Frustrating spins 3/2 and 5/2 on a triangle with a dangling site

Sites 1, 2, 3 have spin s = 3/2; site 4 has spin s = 5/2. H = Σ J Sᵢ·Sⱼ over 4 bonds:
J = 2 on 3–4
J = 1 on 1–2, 1–3
J = x on 2–3
As x rises from 0, bound the first point x* at which the ground state's total spin changes.

Bounds are rounded outwards (lower ones down, upper ones up), and the intercepts and slopes of the states' lines are rounded up. Percentages come from the printed bounds.

Write H = A + xB. For x ≤ 0, Lieb–Mattis applies to the sublattices {1,4} and {2,3}, of spins 3/2 + 5/2 = 4 and 2×3/2 = 3, so S = 1. Let E be the lowest energy with S = 1, and F that of the other 7 sectors. Certified diagonalization (<0.1 s) gives, at x = 0:
S | multiplets | energy ≥ | slope ⟨B⟩ ≤
0 | 3 | −13.078 | 1.719
1 | 9 | −15.603 | 1.920
2 | 12 | −14.713 | 1.107
3 | 12 | −13.026 | 0.184
4 | 10 | −10.343 | −0.947
The 3 sectors left out have energy ≥ −4.702.

Split B into solvable pieces:
  S₂·S₃ ≥ −(3/2)×(3/2 + 1) = −3.75
So B ≥ −3.75. By Weyl, F ≥ −14.713 − 3.75x while E's state at x = 0 gives E ≤ −15.602 + 1.92x, so x* ≥ 0.889/5.67 ≥ 0.156.

E and F are concave, so they lie above their chords and below their states' lines ⟨A⟩ + x⟨B⟩. The spin holds while one of E's lines is under F's chords, and has changed once one of F's lines is under E's chords. A coarse scan first finds the spin changed at x = 1, so start there.
x = 1: E ≥ −14.251 with line −14.249 + 0.001x, and F ≥ −14.473 (S = 2) with line −13.682 − 0.79x.
  −15.602 + 1.92x minus F's chord is −0.889 at 0 and 0.791 at 1, so x* ≥ 1×0.889/1.68 ≥ 0.52.
  −13.682 − 0.79x minus E's chord is 1.921 at 0 and −0.221 at 1, so x* ≤ 1×1.921/2.142 ≤ 0.90.
x = 0.7: E ≥ −14.444 with line −15.258 + 1.164x, and F ≥ −14.334 (S = 2) with line −14.237 − 0.136x.
  [0, 0.7] is safe: at worst, at 0.7, −14.443 < −14.334.
  −15.258 + 1.164x minus F's chord is −0.1092 at 0.7 and 0.379 at 1, so x* ≥ 0.7 + 0.3×0.1092/0.4882 ≥ 0.767.
  −14.237 − 0.136x minus E's chord is 0.1118 at 0.7 and −0.122 at 1, so x* ≤ 0.7 + 0.3×0.1118/0.2338 ≤ 0.844.
x = 0.9: E ≥ −14.275 with line −14.698 + 0.472x, and F ≥ −14.405 (S = 2) with line −13.886 − 0.575x.
  −15.258 + 1.164x minus F's chord is −0.1092 at 0.7 and 0.1946 at 0.9, so x* ≥ 0.7 + 0.2×0.1092/0.3038 ≥ 0.771.
  −13.886 − 0.575x minus E's chord is 0.1555 at 0.7 and −0.1285 at 0.9, so x* ≤ 0.7 + 0.2×0.1555/0.284 ≤ 0.810.
x = 0.8: E ≥ −14.342 with line −15.033 + 0.865x, and F ≥ −14.358 (S = 2) with line −14.072 − 0.356x.
  −15.033 + 0.865x minus F's chord is −0.0935 at 0.7 and 0.017 at 0.8, so x* ≥ 0.7 + 0.1×0.0935/0.1105 ≥ 0.7846.
  −14.072 − 0.356x minus E's chord is 0.1228 at 0.7 and −0.0148 at 0.8, so x* ≤ 0.7 + 0.1×0.1228/0.1376 ≤ 0.7893.
x = 0.787: E ≥ −14.3533 with line −15.0683 + 0.9088x, and F ≥ −14.3533 (S = 2) with line −14.0952 − 0.3278x.
  −15.0683 + 0.9088x minus F's chord is −0.09814 at 0.7 and 0.0002256 at 0.787, so x* ≥ 0.7 + 0.087×0.09814/0.0983656 ≥ 0.7868.
  −14.0952 − 0.3278x minus E's chord is 0.0001214 at 0.787 and −0.01544 at 0.8, so x* ≤ 0.787 + 0.013×0.0001214/0.0155614 ≤ 0.7872.

So 0.7868 ≤ x* ≤ 0.7872. The width is 0.051% of the lower end, and Weyl's bound reached 20% of that end. To first order in x, S = 2 would cross at (−14.713 + 15.603)/(1.92 − 1.107) ≈ 1.09. Classical spins start to cant near 0.500. Further diagonalization finds a ground state with S = 2 at x = 0.789, 1, 1.5, 2, 3 and 5; S = 1 at x = 10.